The hyperfine ground state of a quantum dot with 317 nuclei

A spin 1/2, S₁, has H = Σ A S₁·I (model values, MHz) with 1 × ¹¹⁵In (I = 9/2, A = 60), 4 × ⁷⁵As (I = 3/2, A = 40), 6 × ²⁷Al (I = 5/2, A = 30), 6 × ²⁷Al (I = 5/2, A = 24), 100 × ⁷¹Ga (I = 3/2, A = 12), 100 × ¹¹⁵In (I = 9/2, A = 5) and 100 × ⁷⁵As (I = 3/2, A = 4). Bound the lowest energy E₀.

Bounds are rounded outwards (lower ones down, upper ones up), term by term in the sums for δ and for the coupled state. Errors come from the printed bounds.

E₀ is at least the sum of the minima of H's parts, and for spins a ≤ b a dot product lies between −a(b+1) and ab. Nucleus by nucleus, E₀ ≥ −60×(1/2)×(9/2 + 1) − 4×40×(1/2)×(3/2 + 1) − 6×30×(1/2)×(5/2 + 1) − 6×24×(1/2)×(5/2 + 1) − 100×12×(1/2)×(3/2 + 1) − 100×5×(1/2)×(9/2 + 1) − 100×4×(1/2)×(3/2 + 1) = −4307.

Call the groups' total spins S₂ to S₈. A star of bonds has no sign problem, so by Perron–Frobenius the ground state has each at its largest size, K = 9/2 for S₂, 4×3/2 = 6 for S₃, 6×5/2 = 15 for S₄, 6×5/2 = 15 for S₅, 100×3/2 = 150 for S₆, 100×9/2 = 450 for S₇ and 100×3/2 = 150 for S₈. Lieb–Mattis gives its total spin, S = |9/2 + 6 + 15 + 15 + 150 + 450 + 150 − 1/2| = 790. The collinear state gives E₀ ≤ −(1/2)×(60×9/2 + 40×6 + 30×15 + 24×15 + 12×150 + 5×450 + 4×150) = −2985, and group by group E₀ ≥ −60×(1/2)×(9/2 + 1) − 40×(1/2)×(6 + 1) − 30×(1/2)×(15 + 1) − 24×(1/2)×(15 + 1) − 12×(1/2)×(150 + 1) − 5×(1/2)×(450 + 1) − 4×(1/2)×(150 + 1) = −3072.5.

Slice the couplings into nested layers, each with one coupling to a sum of spins S(…):
  20 S₁·S₂ ≥ −20×(1/2)×(9/2 + 1) = −55
  10 S₁·S(2,3) ≥ −10×(1/2)×(21/2 + 1) = −57.5
  6 S₁·S(2,3,4) ≥ −6×(1/2)×(51/2 + 1) = −79.5
  12 S₁·S(2,3,4,5) ≥ −12×(1/2)×(81/2 + 1) = −249
  7 S₁·S(2…6) ≥ −7×(1/2)×(381/2 + 1) = −670.25
  S₁·S(2…7) ≥ −1×(1/2)×(1281/2 + 1) = −320.75
  4 S₁·S(2…8) ≥ −4×(1/2)×(1581/2 + 1) = −1583
So E₀ ≥ −3015.

For spin 1/2 and A > 0 the ground state has every group up and the central spin down, mixed with single flip-flops. Its energy is −ΣAK/2 − δ, where the secular equation reads δ = Σ A²K/(2ΣAK + 2δ − A). Here 2ΣAK = 11940 and A²K = 60²×9/2 = 16200, 40²×6 = 9600, 30²×15 = 13500, 24²×15 = 8640, 12²×150 = 21600, 5²×450 = 11250, 4²×150 = 2400. The right side falls with δ, so upper and lower bounds alternate, starting from half the largest A:
  δ ≤ 30 gives δ ≥ 16200/11940 + 9600/11960 + 13500/11970 + 8640/11976 + 21600/11988 + 11250/11995 + 2400/11996 ≥ 1.356 + 0.802 + 1.127 + 0.721 + 1.801 + 0.937 + 0.2 = 6.944
  δ ≥ 6.944 gives δ ≤ 16200/11893.888 + 9600/11913.888 + 13500/11923.888 + 8640/11929.888 + 21600/11941.888 + 11250/11948.888 + 2400/11949.888 ≤ 1.363 + 0.806 + 1.133 + 0.725 + 1.809 + 0.942 + 0.201 = 6.979
So E₀ ≥ −(11940/4 + 6.979) = −2991.979, and E₀ ≤ −2991.944.

From above, couple spins of sizes a and b to c (a ⊗ b → c), step by step. In a coupled state Sᵢ acts as gᵢS(X) (projection theorem), with g = 1 at first. Joining X to Y adds the energy G times the product S(X)·S(Y), where G = Σ A gᵢgⱼ over the bonds between them:
  Align S(2…8) to 1581/2: g = 3/527 for spin 9/2, 4/527 for spin 6, 10/527 for spin 15, 100/527 for spin 150 and 300/527 for spin 450.
  S₁ with S(2…8), 1/2 ⊗ 1581/2 → 790: product (624890 − 0.75 − 625680.75)/2 = −395.75, G = 60×(3/527) + 40×(4/527) + 30×(10/527) + 24×(10/527) + 12×(100/527) + 5×(300/527) + 4×(100/527) = 3980/527, energy < −2988.7.
So E₀ ≤ −2988.7, with S = 790.

Diagonalizing 8 states certifies −2991.9754 ≤ E₀ ≤ −2991.9753 MHz. Measured from the upper end, and relative to the 6.9753 that it gains below the collinear state, the errors are 18853% for nuclei, 1154% for groups, 330% for layers, 0.053% for δ's lower bound on E₀ and 47% for the coupled state. At total Sᶻ = 790, ⟨Sᶻ⟩ ≈ −0.499 for S₁, 4.500 for S₂, 6.000 for S₃, 15.000 for S₄, 15.000 for S₅, 150.000 for S₆, 450.000 for S₇ and 150.000 for S₈, which add up to it apart from rounding.